From D towards DQG, one inequality at a time: the 2-methylallyl radical (C₄H₇) with C1–C2 at 2.8 Å, (5e, 5o)

The model geometry is Cs, with these bond lengths in Å: C1–C2, C2–C4 1.38; C2–C3 1.51; C1–H1, C4–H6 1.08; C1–H2, C4–H7 1.07; C3–H3, C3–H4 1.09; C3–H5 1.09. Angles: C1–C2–C3 119°, H5–C3–C2 110°, H3–C3–C2 111°, H1–C1–C2 121°, H2–C1–C2 122°. Dihedrals: C1–C2–C3–H5 90°, H3–C3–C2–C1 −151°, H1–C1–C2–C3 −179°, H2–C1–C2–C3 1°, H4–C3–C2–C1 −29°. From there C1–C2 is set to 2.8 Å, the pieces moving rigidly. H is the Coulomb Hamiltonian of 5 electrons in the 5 natural orbitals of a doublet CASSCF/6-31G solution, with 13 inner orbitals kept full. This finite model is defined by its integrals in double precision, and its lower bounds say nothing about the continuum.

Orbitals (main atomic weights):
1: π(C2–C4); C4 2p 52%, C2 2p 47%
2: σ(C1–C2); C1 2p 39%, C2 2p 36%
3: C1 2p
4: σ*(C1–C2); C2 2p 36%, C1 2p 36%
5: π*(C2–C4); C2 2p 51%, C4 2p 48%

The determinant Φ with occupations |22100⟩ and unpaired spins up lies at −155.1763 hartree. E is H's lowest doublet eigenvalue, in millihartree (mEh) from there, and −E will be called the correlation energy. Starting from the D lower bound, how much does each short violated inequality of type Q or G buy?

Energy bounds are rounded outwards (lower ones down, upper ones up). The gaps and percentages that follow come from the printed numbers.

⟨H⟩ is linear in the one- and two-electron density matrices (the moments), so its minimum under conditions that every state obeys is a lower bound, here certified in interval arithmetic. The minimizing moments are called the optimum. With annihilators a, occupations n = a†a and their total N, ⟨B†B⟩ ≥ 0 for any linear combination B of monomials aa (D), a†a† (Q) or a†a (G). With S_z = S = 1/2, the sum rules are ⟨X(N↑ − 3)⟩ = ⟨X(N↓ − 2)⟩ = ⟨XS₊⟩ = 0 for X = 1 or a†a.

Full CI (75 doublet functions) gives a state Ψ with the leading weights |22100⟩ 0.635, |20120⟩ 0.170, |21110⟩ 0.123, |02102⟩ 0.037, |11111⟩ 0.016, |00122⟩ 0.010 and occupations 1.873, 1.492, 1.000, 0.508, 0.127. Ψ proves E ≤ −146.90 and is numerically exact, so a lower bound's gap to that is its own slack. D gives E ≥ −1185.0, a gap of 707% of the correlation energy, and DQG gives E ≥ −150.85 (2.7%, in 0.1 s). Each step below finds a few monomials that expose a violation in the last optimum, imposes the condition on all their combinations (a small block of its matrix), and minimizes again. Progress is given as a share of the way from D to DQG. Moments are uncertified, and those of the D optimum include the occupations 2.462, 1.477, 0.012, 1.023, 0.026.

Step 1. The optimum violates Q on orbital 1 [π(C2–C4)]. For B = a†₁↑a†₁↓, B†B = (1−n₁↑)(1−n₁↓) = 1 − n₁↑ − n₁↓ + n₁↑n₁↓ has the mean 0.055 in Ψ, but −1.462 in that optimum. Then E ≥ −987.0, up by 198.0, and 19% of the way.

Step 2. The optimum violates G on orbitals 2 [σ(C1–C2)], 3 [C1 2p] and 4 [σ*(C1–C2)]. Take B₁ = a†₄↑a₃↓ and B₂ = a†₂↑a₃↓.
rounded mean of | Ψ | after step 1
B₁†B₁ = n₃↓(1−n₄↑) = n₃↓ − n₃↓n₄↑ | 0.001 | −0.218
B₂†B₂ = (1−n₂↑)n₃↓ = n₃↓ − n₂↑n₃↓ | 0.001 | −0.325
B₁†B₂ = −n₃↓a†₂↑a₄↑ | −0.001 | 0.815
The last column's −0.325 for B₂ is already impossible, and the cross term makes it worse. For B = B₁ − B₂, ⟨B†B⟩ = −0.218 − 0.325 − 2×0.815 = −2.173, against 0.004 in Ψ. Then E ≥ −978.1, up by 8.9, and 20% of the way.

Step 3. The optimum violates G on orbitals 1 [π(C2–C4)], 2 [σ(C1–C2)] and 4 [σ*(C1–C2)]. Take B₁ = a†₄↑a₁↓ and B₂ = a†₂↑a₁↓.
rounded mean of | Ψ | after step 2
B₁†B₁ = n₁↓(1−n₄↑) = n₁↓ − n₁↓n₄↑ | 0.658 | −0.163
B₂†B₂ = n₁↓(1−n₂↑) = n₁↓ − n₁↓n₂↑ | 0.191 | −0.228
B₁†B₂ = −n₁↓a†₂↑a₄↑ | −0.173 | −0.638
The last column's −0.228 for B₂ is already impossible, and the cross term makes it worse. For B = B₁ + B₂, ⟨B†B⟩ = −0.163 − 0.228 − 2×0.638 = −1.667, against 0.503 in Ψ. Then E ≥ −969.1, up by 9.0, and 21% of the way.

Step 4. The optimum violates G on orbitals 1 [π(C2–C4)], 2 [σ(C1–C2)] and 4 [σ*(C1–C2)]. Take B₁ = a†₄↑a₁↑ and B₂ = a†₂↑a₁↑.
rounded mean of | Ψ | after step 3
B₁†B₁ = n₁↑(1−n₄↑) = n₁↑ − n₁↑n₄↑ | 0.660 | 0.148
B₂†B₂ = n₁↑(1−n₂↑) = n₁↑ − n₁↑n₂↑ | 0.195 | −0.144
B₁†B₂ = −n₁↑a†₂↑a₄↑ | −0.174 | −0.814
The last column's −0.144 for B₂ is already impossible, and the cross term makes it worse. For B = B₁ + B₂, ⟨B†B⟩ = 0.148 − 0.144 − 2×0.814 = −1.624, against 0.507 in Ψ. Then E ≥ −954.6, up by 14.5, and 22% of the way.

Step 5. The optimum violates G on orbitals 2 [σ(C1–C2)] and 4 [σ*(C1–C2)]. Take B₁ = a†₄↓a₂↓ and B₂ = a†₂↑a₄↑.
rounded mean of | Ψ | after step 4
B₁†B₁ = n₂↓(1−n₄↓) = n₂↓ − n₂↓n₄↓ | 0.697 | 0.276
B₂†B₂ = (1−n₂↑)n₄↑ = n₄↑ − n₂↑n₄↑ | 0.205 | −0.177
B₁†B₂ = a†₂↓a₄↓a†₂↑a₄↑ = a†₂↑a†₂↓a₄↓a₄↑ | −0.349 | −0.951
The last column's −0.177 for B₂ is already impossible, and the cross term makes it worse. For B = B₁ + B₂, ⟨B†B⟩ = 0.276 − 0.177 − 2×0.951 = −1.803, against 0.204 in Ψ. Then E ≥ −946.7, up by 7.9, and 23% of the way.

Step 6. The optimum violates G on orbitals 2 [σ(C1–C2)], 3 [C1 2p] and 4 [σ*(C1–C2)]. Take B₁ = a†₃↑a₄↓ and B₂ = a†₃↑a₂↓.
rounded mean of | Ψ | after step 5
B₁†B₁ = (1−n₃↑)n₄↓ = n₄↓ − n₃↑n₄↓ | 0.001 | −0.037
B₂†B₂ = n₂↓(1−n₃↑) = n₂↓ − n₂↓n₃↑ | 0.001 | −0.038
B₁†B₂ = (1 − n₃↑)a†₄↓a₂↓ | −0.001 | 0.713
The last column's −0.038 for B₂ is already impossible, and the cross term makes it worse. For B = B₁ − B₂, ⟨B†B⟩ = −0.037 − 0.038 − 2×0.713 = −1.501, against 0.004 in Ψ. Then E ≥ −930.0, up by 16.7, and 25% of the way.

Step 7. The optimum violates G on orbitals 1 [π(C2–C4)] and 3 [C1 2p]. For B = a†₃↑a₁↓, B†B = n₁↓(1−n₃↑) = n₁↓ − n₁↓n₃↑ has the mean 0.082 in Ψ, but −0.449 in that optimum. Then E ≥ −892.8, up by 37.2, and 28% of the way.

Step 8. The optimum violates Q on orbitals 1 [π(C2–C4)], 2 [σ(C1–C2)] and 4 [σ*(C1–C2)]. Take B₁ = a†₁↑a†₂↓ and B₂ = a†₁↑a†₄↓.
rounded mean of | Ψ | after step 7
B₁†B₁ = (1−n₁↑)(1−n₂↓) = 1 − n₁↑ − n₂↓ + n₁↑n₂↓ | 0.026 | −0.001
B₂†B₂ = (1−n₁↑)(1−n₄↓) = 1 − n₁↑ − n₄↓ + n₁↑n₄↓ | 0.051 | −0.059
B₁†B₂ = −(1 − n₁↑)a†₄↓a₂↓ | 0.011 | 0.635
The last column's −0.059 for B₂ is already impossible, and the cross term makes it worse. For B = B₁ − B₂, ⟨B†B⟩ = −0.001 − 0.059 − 2×0.635 = −1.330, against 0.055 in Ψ. Then E ≥ −839.8, up by 53.0, and 33% of the way.

Step 9. The optimum violates Q on orbitals 2 [σ(C1–C2)], 3 [C1 2p] and 4 [σ*(C1–C2)]. Take B₁ = a†₃↑a†₄↑ and B₂ = a†₂↑a†₃↑.
rounded mean of | Ψ | after step 8
B₁†B₁ = (1−n₃↑)(1−n₄↑) = 1 − n₃↑ − n₄↑ + n₃↑n₄↑ | 0.001 | 0.006
B₂†B₂ = (1−n₂↑)(1−n₃↑) = 1 − n₂↑ − n₃↑ + n₂↑n₃↑ | 0.001 | −0.111
B₁†B₂ = (1 − n₃↑)a†₂↑a₄↑ | 0.001 | 0.401
The last column's −0.111 for B₂ is already impossible, and the cross term makes it worse. For B = B₁ − B₂, ⟨B†B⟩ = 0.006 − 0.111 − 2×0.401 = −0.907, against 0.000 in Ψ. Then E ≥ −726.4, up by 113.4, and 44% of the way.

Step 10. The optimum violates Q on orbitals 2 [σ(C1–C2)] and 4 [σ*(C1–C2)]. For B = a†₂↑a†₄↑, B†B = (1−n₂↑)(1−n₄↑) = 1 − n₂↑ − n₄↑ + n₂↑n₄↑ has the mean 0.003 in Ψ, but −0.411 in that optimum. Then E ≥ −707.1, up by 19.3, and 46% of the way.

Some later steps, taken in the same way:
step | type | the block's lowest eigenvalue | E ≥ | of the way | gap over −E
15 | G | −0.30 | −691.1 | 48% | 370%
20 | Q | −0.27 | −653.9 | 51% | 345%
30 | G | −0.19 | −626.5 | 54% | 326%
40 | G | −0.15 | −601.7 | 56% | 310%

At step 10, withdrawing the block of step 1, 2, 3, 4, 5, 6, 7, 8, 9 or 10 would cost 70.2, 26.1, 20.4, 0.1, 22.1, 11.6, 19.9, 12.2, 132.7 or 19.3 mEh. After step 40, the whole matrices still have an eigenvalue of −0.47 in Q and −1.4 in G.